The band edge of a layered potential

(a) A particle on the line has H = −d²/dx² + V (ħ²/2m = 1). V is periodic, and each period has layers of widths w = (1/2, 1/4, 1, 1) and heights h = (0, 4, 1, 10). Enclose the bottom E₀ of the spectrum.
(b) As in (a), with h = (0, 4, 1, 16).

Bounds are rounded outwards (lower ones down, upper ones up), the free gap is rounded down, and the rank-one test's sum is rounded up. Percentages come from the rounded numbers as printed.

(a) The bottom belongs to a periodic function, and H ≥ V + W′ − W² for any W. The mean of V is μ = (1 + 1 + 10)/(11/4) = 48/11, an upper bound. With W′ = μ − V, W passes the interfaces at 0, 24/11, 25/11, 62/11, 0 plus a constant, so centring it gives E₀ ≥ 48/11 − (31/11)² = −433/121 > −3.579, no better than min V.

On one period −d²/dx² ≥ Δ(1 − |1⟩⟨1|), with Δ ≤ 4π²/(Σw)², the free gap, and |1⟩ the normalized constant. By Cauchy–Schwarz, H ≥ E if E < Δ and Σw/(h + Δ − E) ≤ Σw/Δ. Here 64π²/121 > 26/5 = Δ, and E = 13/6 passes the rank-one test: 15/91 + 15/422 + 30/121 + 30/391 ≤ 0.5251 ≤ 55/104. So E₀ ≥ 13/6 > 2.166.

For an upper bound let g be periodic with mean zero and g″ = V − μ, so that ∫Vg = −∫g′². At depth t in each layer, the first-order correction is
  g = −51/176 + 63t/22 − 24t²/11: ∫g′² = 1713/968, ∫g² = 19641/309760
  g = 105/176 + 15t/22 − 2t²/11: ∫g′² = 589/5808, ∫g² = 71529/619520
  g = 133/176 + 13t/22 − 37t²/22: ∫g′² = 3097/1452, ∫g² = 55061/154880
  g = −59/176 − 61t/22 + 31t²/11: ∫g′² = 3847/1452, ∫g² = 101621/154880
In all ∫g′² = 1171/176, ∫g² = 67049/56320 and ∫(V − μ)g² = 84553/38720. So 1 + (2/3)g gives E₀ ≤ 48/11 + (−1171/198 + 84553/87120)/(11/4 + 67049/126720) < 2.857.

So 2.166 ≤ E₀ ≤ 2.857, a gap of 45% of the depth below V's mean (1.52). Numerically (uncertified) E₀ ≈ 2.8394. On the same scale the lower bounds −3.579 and 2.166 miss it by 422% and 44%, and the upper bounds 4.364 and 2.857 by 100% and 1.2%.

(b) The mean of V is μ = (1 + 1 + 16)/(11/4) = 72/11, an upper bound. With W′ = μ − V, W passes the interfaces at 0, 36/11, 43/11, 104/11, 0 plus a constant, so centring it gives E₀ ≥ 72/11 − (52/11)² = −1912/121 > −15.802, no better than min V.

Here 64π²/121 > 26/5 = Δ, and E = 7/3 passes the rank-one test: 15/86 + 15/412 + 15/58 + 15/283 ≤ 0.5225 ≤ 55/104. So E₀ ≥ 7/3 > 2.333.

At depth t in each layer, the first-order correction is
  g = −93/176 + 105t/22 − 36t²/11: ∫g′² = 5193/968, ∫g² = 56121/309760
  g = 183/176 + 3t/2 − 14t²/11: ∫g′² = 2077/5808, ∫g² = 224441/619520
  g = 235/176 + 19t/22 − 61t²/22: ∫g′² = 9013/1452, ∫g² = 14879/14080
  g = −101/176 − 103t/22 + 52t²/11: ∫g′² = 10819/1452, ∫g² = 296949/154880
In all ∫g′² = 3411/176, ∫g² = 39621/11264 and ∫(V − μ)g² = 393351/38720. So 1 + (1/2)g gives E₀ ≤ 72/11 + (−10233/704 + 393351/154880)/(11/4 + 39621/45056) < 3.241.

So 2.333 ≤ E₀ ≤ 3.241, a gap of 27% of the depth below V's mean (3.35). Numerically (uncertified) E₀ ≈ 3.1984. On the same scale the lower bounds −15.802 and 2.333 miss it by 567% and 26%, and the upper bounds 6.546 and 3.241 by 100% and 1.3%.